A sum of squares for the Hubbard model on a triangle with three tails

The operator cᵢσ removes an electron of spin σ, with nᵢσ = c†ᵢσcᵢσ and nᵢ = nᵢ↑ + nᵢ↓. Summing over both spins, over all sites and over the bonds 1–2, 1–3, 1–4, 2–3, 2–5, 3–6, H = −Σ t(c†ᵢσcⱼσ + h.c.) + Σ U nᵢ↑nᵢ↓. There are N particles. Enclose the lowest eigenvalue E₀ for
  t = 1; U = 2; N = 2

Bounds are rounded outwards (lower ones down, upper ones up). Unless stated otherwise, percentages come from the rounded numbers as printed.

The aim is to write the energy as a constant plus squares A†A, whose means cannot be negative. H is unchanged by complex conjugation, ↑ ↔ ↓ and the site permutations (1 2 3)(4 5 6) and (1 2)(4 5). Average the ground state over the group that these generate, and write ≃ between operators that then have equal means. Then H ≃ −12c†₁↑c₂↑ − 12c†₁↑c₄↑ + 6n₁↑n₁↓ + 6n₄↑n₄↓. Take
  A₁ = 4n₁↓ − 5c†₁↓c₂↓ + 4n₁↑n₁↓
    A₁†A₁ = 16n₁↓ + 25n₂↓ + 48n₁↑n₁↓ − 25n₁↓n₂↓ − (20c†₁↓c₂↓ + 20n₁↑c†₁↓c₂↓ + h.c.) ≃ 41n₁↑ − 40c†₁↑c₂↑ + 48n₁↑n₁↓ − 25n₁↑n₂↑ − 40n₁↑c†₁↓c₂↓
  A₂ = 4 − 2n₁↑ − n₁↓ − n₂↑ − 5n₂↓ − 2n₃↑ − 3n₃↓ − 3n₄↓ + 9n₅↓ − 4n₆↑ + 6c†₂↓c₅↓ − 6c†₅↓c₂↓ + 6n₅↑n₅↓
    A₂†A₂ = 16 − 12n₁↑ − 7n₁↓ − 7n₂↑ + 21n₂↓ − 12n₃↑ − 15n₃↓ − 15n₄↓ + 189n₅↓ − 16n₆↑ + 4n₁↑n₁↓ + 4n₁↑n₂↑ + 20n₁↑n₂↓ + 8n₁↑n₃↑ + 12n₁↑n₃↓ + 12n₁↑n₄↓ − 36n₁↑n₅↓ + 16n₁↑n₆↑ + 2n₁↓n₂↑ + 10n₁↓n₂↓ + 4n₁↓n₃↑ + 6n₁↓n₃↓ + 6n₁↓n₄↓ − 18n₁↓n₅↓ + 8n₁↓n₆↑ + 10n₂↑n₂↓ + 4n₂↑n₃↑ + 6n₂↑n₃↓ + 6n₂↑n₄↓ − 18n₂↑n₅↓ + 8n₂↑n₆↑ + 20n₂↓n₃↑ + 30n₂↓n₃↓ + 30n₂↓n₄↓ − 162n₂↓n₅↓ + 40n₂↓n₆↑ + 12n₃↑n₃↓ + 12n₃↑n₄↓ − 36n₃↑n₅↓ + 16n₃↑n₆↑ + 18n₃↓n₄↓ − 54n₃↓n₅↓ + 24n₃↓n₆↑ − 54n₄↓n₅↓ + 24n₄↓n₆↑ + 192n₅↑n₅↓ − 72n₅↓n₆↑ − 24n₁↑n₅↑n₅↓ − 12n₁↓n₅↑n₅↓ − 12n₂↑n₅↑n₅↓ − 60n₂↓n₅↑n₅↓ − 24n₃↑n₅↑n₅↓ − 36n₃↓n₅↑n₅↓ − 36n₄↓n₅↑n₅↓ − 48n₅↑n₅↓n₆↑ − (84c†₂↓c₅↓ + 36n₅↑c†₂↓c₅↓ + h.c.) ≃ 16 − 32n₁↑ + 158n₄↑ − 168c†₁↑c₄↑ + 26n₁↑n₁↓ + 62n₁↑n₂↑ + 64n₁↑n₂↓ − 140n₁↑n₄↑ + 18n₁↑n₄↓ − 6n₁↑n₅↓ + 192n₄↑n₄↓ − 54n₄↑n₅↑ − 48n₄↑n₅↓ − 72n₄↑c†₁↓c₄↓ − 72n₁↑n₄↑n₄↓ − 96n₁↑n₅↑n₅↓ − 84n₄↑n₄↓n₅↑
  A₃ = 6c†₃↑c₂↓ − 5c†₃↑c₃↓ (a G condition, as squares of one-body operators are called)
    A₃†A₃ = 36n₂↓ + 25n₃↓ − 36n₂↓n₃↑ − 25n₃↑n₃↓ − (30c†₂↓c₃↓ − 30n₃↑c†₂↓c₃↓ + h.c.) ≃ 61n₁↑ − 60c†₁↑c₂↑ − 25n₁↑n₁↓ − 36n₁↑n₂↓ + 60n₁↑c†₁↓c₂↓
  A₄ = c†₆↑c₃↓ − 2c†₆↑c₆↓ (a G condition)
    A₄†A₄ = n₃↓ + 4n₆↓ − n₃↓n₆↑ − 4n₆↑n₆↓ − (2c†₃↓c₆↓ − 2n₆↑c†₃↓c₆↓ + h.c.) ≃ n₁↑ + 4n₄↑ − 4c†₁↑c₄↑ − n₁↑n₄↓ − 4n₄↑n₄↓ + 4n₄↑c†₁↓c₄↓
  (Σn − 2) ≃ −2 + 6n₁↑ + 6n₄↑, whose mean is 0
Let W = 6A₁†A₁ + 2A₂†A₂ + 4A₃†A₃ + 36A₄†A₄ − 77(Σn − 2), and compare it with the energy term by term:
operator | coefficient in W | in 40H
c†₁↑c₂↑ | 6·(−40) + 4·(−60) = −480 | −480
c†₁↑c₄↑ | 2·(−168) + 36·(−4) = −480 | −480
n₁↑n₁↓ | 6·48 + 2·26 + 4·(−25) = 240 | 240
n₄↑n₄↓ | 2·192 + 36·(−4) = 240 | 240
n₁↑ | 6·41 + 2·(−32) + 4·61 + 36 − 77·6 = 0 | 0
n₁↑n₂↑ | 6·(−25) + 2·62 = −26 | 0
n₁↑c†₁↓c₂↓ | 6·(−40) + 4·60 = 0 | 0
n₄↑ | 2·158 + 36·4 − 77·6 = −2 | 0
n₁↑n₂↓ | 2·64 + 4·(−36) = −16 | 0
n₁↑n₄↓ | 2·18 + 36·(−1) = 0 | 0
n₁↑n₅↓ | 2·(−6) = −12 | 0
n₁↑n₅↑n₅↓ | 2·(−96) = −192 | 0
n₁↑n₄↑ | 2·(−140) = −280 | 0
n₁↑n₄↑n₄↓ | 2·(−72) = −144 | 0
n₄↑n₅↑ | 2·(−54) = −108 | 0
n₄↑n₅↓ | 2·(−48) = −96 | 0
n₄↑n₄↓n₅↑ | 2·(−84) = −168 | 0
n₄↑c†₁↓c₄↓ | 2·(−72) + 36·4 = 0 | 0
1 | 2·16 − 77·(−2) = 186 | 0
So 40H ≃ W − 186 + 2n₄↑ + 26n₁↑n₂↑ + 16n₁↑n₂↓ + 280n₁↑n₄↑ + 12n₁↑n₅↓ + 108n₄↑n₅↑ + 96n₄↑n₅↓ + 144n₁↑n₄↑n₄↓ + 192n₁↑n₅↑n₅↓ + 168n₄↑n₄↓n₅↑. As ⟨W⟩ ≥ 0 and products of n's have means in [0, 1] and the other terms in [−½, ½], E₀ ≥ −4.65.

For an upper bound, fill the orbital (2, 2, 2, 1, 1, 1) with both spins. Then γᵢⱼ = ⟨c†ᵢcⱼ⟩ for one spin is the sum of vᵢvⱼ/|v|² over the orbitals v, so γ₁₁ = γ₂₂ = γ₃₃ = γ₁₂ = γ₁₃ = γ₂₃ = 4/15, γ₄₄ = γ₅₅ = γ₆₆ = 1/15, γ₁₄ = γ₂₅ = γ₃₆ = 2/15. By Wick's theorem, ⟨nᵢnⱼ⟩ = γᵢᵢγⱼⱼ − γᵢⱼ², without the last term for opposite spins, so ⟨n₁↑n₁↓⟩ = ⟨n₂↑n₂↓⟩ = ⟨n₃↑n₃↓⟩ = 16/225, ⟨n₄↑n₄↓⟩ = ⟨n₅↑n₅↓⟩ = ⟨n₆↑n₆↓⟩ = 1/225. This gives −12·(4/15) − 12·(2/15) = −24/5 from the hopping and 6·(16/225) + 6·(1/225) = 34/75 from the interaction. So ⟨H⟩ = −326/75 ≤ −4.3466.

Hence −4.65 ≤ E₀ ≤ −4.3466, a gap of 6.3% of the energy that the trial state gains by hopping (4.8). Numerically (uncertified) E₀ ≈ −4.4398, so the lower bound has 69% of the slack. Of the unrounded lower bound's slack in the ground state, in shares rounded to add up, the squares in turn hold 17%, 49%, 8%, 1%, and the leftover terms 25%.